Weighted cluster bounds for the spinless t–V model on a chain with 8-rings and five sites per cell at n = 2/5

Spinless fermions move on an infinite one-dimensional lattice with sites A, B, C, D and E in each cell. Each cell's bonds, with the far end's cell offset in brackets, are of four types:
  α: A–E, B–D
  β: B–C, C–E
  γ: A–D(1)
  δ: B–E(1)
Coordination numbers are 2 for A, C and D, and 3 for B and E.

  H = Σ_bonds [−t T_ij + V n_i n_j],

with T_ij = c†_i c_j + h.c. and n_i = c†_i c_i. Here t = 1 and V = 4. There are n = 2/5 fermions per site, or 2 per cell, and e is the ground-state energy per site. How well do clusters of 2 to 14 sites bound e from below?

Bounds are rounded outwards (lower ones down, upper ones up), and levels are rounded down unless marked “about”. Unless stated otherwise, gaps and percentages come from the printed numbers.

Single bonds. Sharing each site's terms equally among its bonds writes H − μ Σ n_i, with μ = −2, as a sum of two-site operators h.
  α, 2 per cell (1 = A, 2 = E): h = −T_12 + 4 n_1 n_2 + n_1 + (2/3) n_2. With N = 0 to 2 fermions the lowest levels are 0, 5/6 − (1/6)√37 ≥ −0.1805 and 17/3.
  β, 2 per cell (1 = B, 2 = C): h = −T_12 + 4 n_1 n_2 + (2/3) n_1 + n_2. The levels are 0, 5/6 − (1/6)√37 ≥ −0.1805 and 17/3.
  γ, 1 per cell (1 = A, 2 = D): h = −T_12 + 4 n_1 n_2 + (n_1 + n_2). The levels are 0, 0 and 6.
  δ, 1 per cell (1 = B, 2 = E): h = −T_12 + 4 n_1 n_2 + (2/3)(n_1 + n_2). The levels are 0, −1/3 and 16/3.
A cell has ⟨Σ n_i⟩ = 2, so e ≥ [2 × (−0.1805) + 2 × (−0.1805) + 0 − 0.3334 − 2 × 2]/5 ≥ −1.0111.

Upper bounds come from trial states. Uncorrelated sites, filled at random, have energy 0.768. A Hartree–Fock state with about equal densities on equivalent sites gives e ≤ −0.38821. Matrix-product states of bond dimension 16 and 40 give e ≤ −0.44392 and −0.44417. A gap is the distance from a lower bound to −0.44417, relative to the energy 0.768 + 0.44417 = 1.21217 gained over the uncorrelated sites.

Anderson's clusters. Averaging a ground state over the lattice's symmetries keeps its energy and gives equivalent terms equal means. The equivalent sites are A ~ D and B ~ E. So if a cluster operator h has the same total coefficient, for each type of term, as one cell of H − μ Σ n_i, then 5e − 2μ = ⟨h⟩, which is at least the lowest level λ of h over all sectors of particle number. Each bound has its own best μ, and a cluster's means refer to a mixture of the lowest states of h with the right density. Several clusters (I, II, …) may share h, and then their λ add. In equal sharing, each of them counts once for every symmetric copy that it has per cell. The table gives the lower bound on e when each total is shared equally, and when the shares are optimized. Sites are named by position, so B1 is site B of cell 1.
row | sites | shape | bonds | largest sector | equal weights | optimized | gap | seconds
(a) | A0 C0 E0; B0 C0 E1; A0 E0 D1 | path; path; path | 1α 1β; 1β 1δ; 1α 1γ | 3 | −0.74659 | −0.73303 | 24% | <0.1
(b) | A0 E0 D1; B0 C0 E1; B0 C0 E0 | path; path; path | 1α 1γ; 1β 1δ; 2β | 3 | −0.76670 | −0.74608 | 25% | <0.1
(c) | B0 C0 D0 E1; A0 C0 E0 D1; A0 B0 C0 E0 | star; path; path | 1α 1β 1δ; 1α 1β 1γ; 1α 2β | 6 | −0.71612 | −0.58257 | 11% | <0.1
(d) | B0 C0 D0 E1; A0 E0 B1 D1; A0 B0 C0 E0 | star; path; path | 1α 1β 1δ; 2α 1γ; 1α 2β | 6 | −0.68403 | −0.57954 | 11% | <0.1
(e) | A0 B1 C1 D1 E2; A0 B0 C0 D0 E0 | tree; path | 1α 1β 1γ 1δ; 2α 2β | 10 | −0.65501 | −0.52760 | 6.9% | <0.1
(f) | A0 B1 C1 D1 E2; B0 C0 D0 E0 E1 | tree; tree | 1α 1β 1γ 1δ; 1α 2β 1δ | 10 | −0.62353 | −0.52214 | 6.4% | 0.1
(g) | A0 B1 C1 D1 E1 E2 | tree | 1α 2β 1γ 1δ | 20 | −0.58653 | −0.50621 | 5.1% | <0.1
(h) | A0 B0 C0 D0 E0 D1 E1 | tree | 2α 2β 1γ 1δ | 35 | −0.54860 | −0.53169 | 7.2% | <0.1
(i) | A0 E0 B1 C1 D1 E1 E2 | tree | 2α 2β 1γ 1δ | 35 | −0.62297 | −0.49188 | 3.9% | <0.1
(j) | A0 B0 C0 D0 E0 C1 D1 E1 | tree | 2α 3β 1γ 1δ | 70 | −0.58971 | −0.52680 | 6.8% | 0.1
(k) | A0 B1 C1 D1 E1 A2 C2 E2 | tree | 2α 3β 1γ 1δ | 70 | −0.61777 | −0.50173 | 4.7% | 0.2
(l) | A0 B0 C0 D0 E0 B1 C1 D1 E1 | 8-ring, one dangling site | 3α 4β 1γ 1δ | 126 | −0.53084 | −0.49857 | 4.5% | 0.2
(m) | A0 B1 C1 D1 E1 A2 C2 E2 D3 | tree | 2α 3β 2γ 1δ | 126 | −0.54987 | −0.48993 | 3.8% | 0.2
(n) | A0 B0 C0 D0 E0 A1 B1 C1 D1 E1 | 8-ring, two dangling sites | 4α 4β 1γ 1δ | 252 | −0.51131 | −0.47738 | 2.7% | 0.2
(o) | A0 B0 C0 D0 E0 A1 B1 C1 D1 E1 D2 E2 | 8-ring, four dangling sites | 4α 4β 2γ 2δ | 924 | −0.51123 | −0.46187 | 1.5% | 1
(p) | B0 A1 B1 C1 D1 E1 A2 B2 C2 D2 E2 E3 | 8-ring, four dangling sites | 4α 4β 1γ 3δ | 924 | −0.53299 | −0.46021 | 1.3% | 1
(q) | A0 B0 C0 D0 E0 A1 B1 C1 D1 E1 B2 C2 D2 E2 | two 8-rings, one dangling site | 5α 6β 2γ 2δ | 3432 | −0.49809 | −0.45641 | 1.0% | 14
(r) | A0 B0 A1 B1 C1 D1 E1 A2 B2 C2 D2 E2 D3 E3 | 8-ring, six dangling sites | 4α 4β 3γ 3δ | 3432 | −0.48156 | −0.45398 | 0.81% | 5
With equal weights (i), (j), (k), (m) and (p) each lose to some smaller cluster. Optimized, (n) with 10 sites beats every equal-weight row. At equal size, optimized (m) beats (l) and (r) beats (q) despite having fewer bonds.

Number the sites as listed, from 1. Row (a) has bonds α 13, β 23 in I, β 12, δ 13 in II and α 12, γ 13 in III. Its optimized weights, at μ = 1.575, round to
  h on I = −0.809 T_13 − 1.071 T_23 + 4.249 n_1 n_3 + 3.463 n_2 n_3 − 1.065 n_1 − 0.722 n_3 − 0.65 n_2.
  h on II = −0.929 T_12 − T_13 + 4.537 n_1 n_2 + 4 n_1 n_3 − 0.724 n_1 − 0.866 n_3 − 0.925 n_2.
  h on III = −1.191 T_12 − T_13 + 3.751 n_1 n_2 + 4 n_1 n_3 − 0.949 n_1 − 1.136 n_3 − 0.838 n_2.
With 0, 1, 2, … fermions the lowest levels are about 0.00, −2.121, −2.121, 5.27 on I; 0.00, −2.177, −2.177, 6.02 on II; 0.00, −2.517, −2.517, 4.83 on III. The proved minima give e ≥ [−2.12126 − 2.17662 − 2.51747 + 1.575 × 2]/5 = −0.73307. A separate certificate, not shown, has less rounded coefficients, and its own minima over all particle numbers give −0.73303.

Row (f) has bonds α 24, β 23, γ 14, δ 25 in I and α 13, β 12 24, δ 15 in II. Its optimized weights, at μ = 0.71, round to
  h on I = −1.82 T_24 − 1.12 T_23 − T_14 − 0.61 T_25 + 5.78 n_2 n_4 + 5.76 n_2 n_3 + 4 n_1 n_4 + 3.59 n_2 n_5 − 0.15 n_1 − 0.83 n_4 − 0.65 n_2 − 0.53 n_5 − 0.53 n_3.
  h on II = −0.18 T_13 − 0.79 T_12 − 0.09 T_24 − 0.39 T_15 + 2.22 n_1 n_3 + 0.7 n_1 n_2 + 1.54 n_2 n_4 + 0.41 n_1 n_5 − 0.44 n_3 + 0.05 n_1 − 0.25 n_4 − 0.04 n_5 − 0.18 n_2.
The levels are about 0.00, −3.055, −3.055, −3.053, 1.26, 16.44 on I; 0.00, −0.973, −0.976, −0.981, 0.21, 4.01 on II. The proved minima give e ≥ [−3.05544 − 0.98061 + 0.71 × 2]/5 = −0.52321. A separate certificate with less rounded coefficients gives −0.52214.

Row (g) has bonds α 24, β 23 35, γ 14, δ 26. Its optimized weights, at μ = 0.94, round to
  h = −2 T_24 − 2 T_23 − T_14 − T_26 + 8 n_2 n_4 + 4.95 n_2 n_3 + 3.05 n_3 n_5 + 4 n_1 n_4 + 4 n_2 n_6 − 0.43 n_1 − 1.45 n_4 − 0.51 n_2 − 0.76 n_5 − 0.61 n_6 − 0.94 n_3.
The levels are about 0.00, −3.95, −4.413, −4.410, −2.50, 1.82, 19.30. The proved minimum gives e ≥ [−4.41259 + 0.94 × 2]/5 ≥ −0.50652. A separate certificate with less rounded coefficients gives −0.50621.

Row (m) has bonds α 24 68, β 23 35 78, γ 14 69, δ 28. In its certificate, at μ = 0.59, h is the sum over rows of the coefficient times the average of the operators.
operators | equal share | mean at equal shares (uncertified) | optimized coefficient, rounded
T_ij on α bonds, total −2:
  T_24 | 1/2 | 0.45 | −0.93
  T_68 | 1/2 | 0.47 | −1.07
T_ij on β bonds, total −2:
  T_23 | 1/3 | 0.20 | −1.28
  T_35 | 1/3 | 0.92 | −0.01
  T_78 | 1/3 | 0.60 | −0.71
T_ij on γ bonds, total −1:
  T_14 | 1/2 | 0.82 | −0.49
  T_69 | 1/2 | 0.58 | −0.51
n_i n_j on α bonds, total 8:
  n_2 n_4 | 1/2 | 0.01 | 4.73
  n_6 n_8 | 1/2 | 0.01 | 3.27
n_i n_j on β bonds, total 8:
  n_2 n_3 | 1/3 | 0.03 | 2.58
  n_3 n_5 | 1/3 | 0.003 | 1.95
  n_7 n_8 | 1/3 | 0.01 | 3.47
n_i n_j on γ bonds, total 4:
  n_1 n_4 | 1/2 | 0.005 | 1.49
  n_6 n_9 | 1/2 | 0.02 | 2.51
n_i on A and D, total −1.18:
  n_1 | 1/4 | 0.39 | 0.04
  n_4 | 1/4 | 0.49 | −0.47
  n_6 | 1/4 | 0.31 | −0.5
  n_9 | 1/4 | 0.50 | −0.25
n_i on B and E, total −1.18:
  n_2 | 1/3 | 0.19 | −0.3
  n_5 | 1/3 | 0.59 | −0.38
  n_8 | 1/3 | 0.37 | −0.5
n_i on C, total −0.59:
  n_3 | 1/2 | 0.39 | −0.37
  n_7 | 1/2 | 0.39 | −0.22
The terms that leave no choice add −T_28 + 4 n_2 n_8.
The levels are about 0.00, −2.45, −3.49, −3.631, −3.629, −3.17, −0.64, 2.23, 9.04, 21.05. The proved minimum gives e ≥ [−3.63122 + 0.59 × 2]/5 ≥ −0.49025. A separate certificate with less rounded coefficients gives −0.48993. Equal weights let ⟨T_35⟩ exceed ⟨T_23⟩ by 0.72, and the optimum brings both to about 0.57.

Reweighting (m) gains 0.05994, or 57% of its gap at equal weights. By the unrounded bounds of separate runs, reweighting only T_ij gives 78% of that gain, only n_i gives 57% and only n_i n_j gives 11%. Reweighting all but T_ij gives 80%, all but n_i gives 80% and all but n_i n_j gives 98%.

The gap 0.04576 of (m) splits among the terms of H by the difference of their uncertified means:
term | coefficient per site | mean in the bound | in the best trial state | part of the gap
T_ij on α bonds | −0.4 | 0.4126 | 0.3061 | 0.043
T_ij on β bonds | −0.4 | 0.5683 | 0.5540 | 0.006
T_ij on γ bonds | −0.2 | 0.7490 | 0.7935 | −0.009
T_ij on δ bonds | −0.2 | 0.1865 | 0.1800 | 0.001
n_i n_j on α bonds | 1.6 | 0.0203 | 0.0282 | 0.013
n_i n_j on β bonds | 1.6 | 0.0163 | 0.0178 | 0.002
n_i n_j on γ bonds | 0.8 | 0.0145 | 0.0108 | −0.003
n_i n_j on δ bonds | 0.8 | 0.0243 | 0.0154 | −0.007

Result: −0.45398 ≤ e ≤ −0.44417, a gap of 0.81%. The lower bound comes from row (r), by a separate certificate that is not shown. The best mean-field energy found, −0.38821, is too high by 0.05596 to 0.06577.